A sum of squares for the XY model on two squares that share a corner

Each site has a spin ½ with Pauli matrices X, Y, Z, and a string is a product of these. Enclose the lowest eigenvalue E₀ of
  (a) H = −X₁X₂ + 3X₁X₃ − 3X₂X₄ − X₃X₄ − 3X₄X₅ − X₄X₆ − X₅X₇ + 3X₆X₇ − 2Y₁Y₂ + Y₁Y₃ − 2Y₂Y₄ − 2Y₃Y₄ − 2Y₄Y₅ − 2Y₄Y₆ − 2Y₅Y₇ + Y₆Y₇
  (b) H = X₁X₂ + X₁X₃ + 2X₂X₄ + 2X₃X₄ + 2X₄X₅ + 2X₄X₆ + X₅X₇ + X₆X₇ − 2Y₁Y₂ − 2Y₁Y₃ − Y₂Y₄ − Y₃Y₄ − Y₄Y₅ − Y₄Y₆ − 2Y₅Y₇ − 2Y₆Y₇

Bounds are rounded outwards (lower ones down, upper ones up). Unless stated otherwise, percentages come from the rounded numbers as printed.

(a) Giving each term its own lowest eigenvalue, E₀ ≥ −30. The aim is to write the energy as a constant plus squares A†A, whose means cannot be negative. H is unchanged by the site permutation (1 7)(2 5)(3 6). Average the ground state over the group that this generates, and write ≃ between operators that then have equal means. Then H ≃ −2X₁X₂ + 6X₁X₃ − 6X₂X₄ − 2X₃X₄ − 4Y₁Y₂ + 2Y₁Y₃ − 4Y₂Y₄ − 4Y₃Y₄. In A†A, two strings with real coefficients leave a cross term only if they commute, and a relative factor i reverses that. Take
  A₁ = 7 − 7X₂X₄ − 5Y₄Y₅ + 3iX₂Z₄Y₆
    A₁†A₁ = 132 − 98X₂X₄ − 70Y₄Y₅ − 42Y₄Y₆ + 30X₂X₄Y₅Y₆ ≃ 132 − 98X₂X₄ − 70Y₂Y₄ − 42Y₃Y₄ + 30Y₂Y₃X₄X₅
  A₂ = 8 − 9Y₁Y₂ + 3Y₁Y₃ − 3Y₂Y₄ − 3Y₃Y₄ + 6iZ₁Y₂X₃ − iX₁Z₃Y₄ − 3iY₃Z₄X₅
    A₂†A₂ = 218 − 144Y₁Y₂ + 48Y₁Y₃ − 48Y₂Y₄ − 48Y₃Y₄ − 36Y₂Y₃ + 36Y₁Y₄ + 24Y₁Y₂Y₃Y₄ + 102X₁X₃ − 18Z₁Y₂Z₃Y₄ − 18Y₂Y₃X₄X₅ − 18X₄X₅ + 6X₁X₃X₄X₅ ≃ 218 − 144Y₁Y₂ + 48Y₁Y₃ − 48Y₂Y₄ − 48Y₃Y₄ − 36Y₂Y₃ + 36Y₁Y₄ + 24Y₁Y₂Y₃Y₄ + 102X₁X₃ − 18Z₁Y₂Z₃Y₄ − 18Y₂Y₃X₄X₅ − 18X₂X₄ + 6X₁X₃X₄X₅
  A₃ = 6 + 4Y₁Y₃ − 4Y₂Y₄ − 9Y₃Y₄ − 2iZ₁Y₂X₃ + 4iX₁Z₃Y₄ − 3iY₃Z₄X₅
    A₃†A₃ = 178 + 48Y₁Y₃ − 48Y₂Y₄ − 108Y₃Y₄ − 48Y₁Y₂Y₃Y₄ − 72Y₁Y₄ + 72Y₂Y₃ − 24Y₂Y₃X₄X₅ + 36Z₁Y₂Z₃Y₄ + 72X₁X₃ − 54X₄X₅ − 24X₁X₃X₄X₅ ≃ 178 + 48Y₁Y₃ − 48Y₂Y₄ − 108Y₃Y₄ − 48Y₁Y₂Y₃Y₄ − 72Y₁Y₄ + 72Y₂Y₃ − 24Y₂Y₃X₄X₅ + 36Z₁Y₂Z₃Y₄ + 72X₁X₃ − 54X₂X₄ − 24X₁X₃X₄X₅
  A₄ = 2 − X₁X₂ + X₁X₃ − X₂X₄ − X₃X₄
    A₄² = 8 − 4X₁X₂ + 4X₁X₃ − 4X₂X₄ − 4X₃X₄
Let W = 2A₁†A₁ + 2A₂†A₂ + A₃†A₃ + 36A₄², and compare it with the energy term by term:
operator | coefficient in W | in 72H
X₁X₂ | 36·(−4) = −144 | −144
X₁X₃ | 2·102 + 72 + 36·4 = 420 | 432
X₂X₄ | 2·(−98) + 2·(−18) − 54 + 36·(−4) = −430 | −432
X₃X₄ | 36·(−4) = −144 | −144
Y₁Y₂ | 2·(−144) = −288 | −288
Y₁Y₃ | 2·48 + 48 = 144 | 144
Y₂Y₄ | 2·(−70) + 2·(−48) − 48 = −284 | −288
Y₃Y₄ | 2·(−42) + 2·(−48) − 108 = −288 | −288
Y₂Y₃X₄X₅ | 2·30 + 2·(−18) − 24 = 0 | 0
Y₂Y₃ | 2·(−36) + 72 = 0 | 0
Y₁Y₄ | 2·36 − 72 = 0 | 0
Y₁Y₂Y₃Y₄ | 2·24 − 48 = 0 | 0
Z₁Y₂Z₃Y₄ | 2·(−18) + 36 = 0 | 0
X₁X₃X₄X₅ | 2·6 − 24 = −12 | 0
1 | 2·132 + 2·218 + 178 + 36·8 = 1166 | 0
So 72H ≃ W − 1166 + 12X₁X₃ − 2X₂X₄ − 4Y₂Y₄ + 12X₁X₃X₄X₅. As ⟨W⟩ ≥ 0 and no string's mean exceeds 1 in size, E₀ ≥ (−1166 − 12 − 2 − 4 − 12)/72 = −299/18 ≥ −16.6112.

For an upper bound, take these blocks side by side (unnormalized, with Z = 1 on ↑):
  |↑↓⟩ − |↓↑⟩ on sites 1 and 3, with ⟨X₁⟩ = ⟨Y₁⟩ = ⟨X₃⟩ = ⟨Y₃⟩ = 0, ⟨X₁X₃⟩ = ⟨Y₁Y₃⟩ = −1
  |↑↑↑⟩ + 3|↑↑↓⟩ + 4|↑↓↑⟩ + 3|↑↓↓⟩ + 3|↓↑↑⟩ + 4|↓↑↓⟩ + 3|↓↓↑⟩ + |↓↓↓⟩ on sites 2, 4 and 5, with ⟨X₂⟩ = ⟨X₅⟩ = ⟨X₂X₄⟩ = ⟨X₄X₅⟩ = 6/7, ⟨Y₂⟩ = ⟨Y₄⟩ = ⟨Y₅⟩ = 0, ⟨X₄⟩ = 26/35, ⟨Y₂Y₄⟩ = ⟨Y₄Y₅⟩ = 18/35
  |↑↓⟩ − |↓↑⟩ on sites 6 and 7, with ⟨X₆⟩ = ⟨Y₆⟩ = ⟨X₇⟩ = ⟨Y₇⟩ = 0, ⟨X₆X₇⟩ = ⟨Y₆Y₇⟩ = −1
A term's mean is the product of its parts' means in the blocks. This gives ⟨H⟩ = 3·(−1) − 3·(6/7) − 3·(6/7) + 3·(−1) − 1 − 2·(18/35) − 2·(18/35) − 1 = −76/5 = −15.2.

Hence −16.6112 ≤ E₀ ≤ −15.2, a gap of 9.3% of the trial energy's depth below the spectrum's mean (at 0). Numerically (uncertified) E₀ ≈ −15.8147, so the lower bound has 56% of the slack. Of the unrounded lower bound's slack in the ground state, in shares rounded to add up, the squares in turn hold 24%, 20%, 14%, 32%, and the leftover terms 10%.

(b) Term by term, E₀ ≥ −24. H is unchanged by the site permutations (1 7)(2 5 3 6) and (2 3). Average the ground state over the group that these generate, and write ≃ between operators that then have equal means. Then H ≃ 4X₁X₂ + 8X₂X₄ − 8Y₁Y₂ − 4Y₂Y₄. Take
  A₁ = X₂X₄ + Y₁Y₂ − iZ₁Y₂X₃ − iX₂Z₄Y₅
    A₁†A₁ = 4 + 2Z₁Z₂X₃X₄ − 2Y₄Y₅ + 2X₁X₃ − 2Y₁Z₂Z₄Y₅ ≃ 4 + 2Z₁Z₂X₃X₄ − 2Y₂Y₄ + 2X₁X₂ − 2Y₁Z₂Z₄Y₅
  A₂ = 2X₄ + 2X₅ − iY₂Z₄ − iZ₅Y₇
    A₂†A₂ = 10 + 8X₄X₅ − 4Y₂Y₄ − 4Y₅Y₇ + 2Y₂Z₄Z₅Y₇ ≃ 10 + 8X₂X₄ − 4Y₂Y₄ − 4Y₁Y₂ + 2Y₁Z₂Z₄Y₅
  A₃ = 2Y₁ − 2Y₃ − iZ₁X₂ + iZ₃X₄
    A₃†A₃ = 10 − 8Y₁Y₃ + 4X₁X₂ + 4X₃X₄ − 2Z₁X₂Z₃X₄ ≃ 10 − 8Y₁Y₂ + 4X₁X₂ + 4X₂X₄ − 2Z₁Z₂X₃X₄
Let W = 2A₁†A₁ + 2A₂†A₂ + 2A₃†A₃:
operator | in W | in 3H
X₁X₂ | 2·2 + 2·4 = 12 | 12
X₂X₄ | 2·8 + 2·4 = 24 | 24
Y₁Y₂ | 2·(−4) + 2·(−8) = −24 | −24
Y₂Y₄ | 2·(−2) + 2·(−4) = −12 | −12
Z₁Z₂X₃X₄ | 2·2 + 2·(−2) = 0 | 0
Y₁Z₂Z₄Y₅ | 2·(−2) + 2·2 = 0 | 0
1 | 2·4 + 2·10 + 2·10 = 48 | 0
So 3H ≃ W − 48. As ⟨W⟩ ≥ 0, E₀ ≥ −16.

For an upper bound, start from the uniform mixture with X₁X₃ = X₂X₄ = X₄X₆ = X₅X₇ = −1, Y₁Y₃ = Y₅Y₇ = 1. With c = cos θ and s = sin θ, U = exp(iθG/2) has U†PU = cP + i·sPG if P anticommutes with G. Apply U in turn for
  G = X₄Z₅Y₇, c₁ = 3/5, s₁ = −4/5
  G = Y₁Z₃X₄, c₂ = 3/5, s₂ = −4/5
  G = Y₁Z₂X₄, c₃ = 4/5, s₃ = 3/5
  G = X₅Y₆Z₇, c₄ = 4/5, s₄ = 3/5
Only products of the fixed strings have nonzero means in the starting state, so ⟨X₁X₂⟩ = ⟨X₃X₄⟩ = s₂ = −4/5, ⟨X₁X₃⟩ = ⟨X₂X₄⟩ = −c₃ = −4/5, ⟨X₄X₅⟩ = ⟨X₆X₇⟩ = s₁ = −4/5, ⟨X₄X₆⟩ = ⟨X₅X₇⟩ = −c₄ = −4/5, ⟨Y₁Y₂⟩ = s₃ = 3/5, ⟨Y₁Y₃⟩ = c₂ = 3/5, ⟨Y₂Y₄⟩ = ⟨Y₃Y₄⟩ = ⟨Y₄Y₅⟩ = ⟨Y₄Y₆⟩ = 0, ⟨Y₅Y₇⟩ = c₁ = 3/5, ⟨Y₆Y₇⟩ = s₄ = 3/5. This gives ⟨H⟩ = −4/5 − 4/5 + 2·(−4/5) + 2·(−4/5) + 2·(−4/5) + 2·(−4/5) − 4/5 − 4/5 − 2·(3/5) − 2·(3/5) − 2·(3/5) − 2·(3/5) = −72/5 = −14.4.

Hence −16 ≤ E₀ ≤ −14.4, a gap of 11% of the trial energy's depth below the spectrum's mean (at 0). Numerically E₀ ≈ −15.2134, so the upper bound has 51% of the slack. The squares hold 46%, 45%, 9%.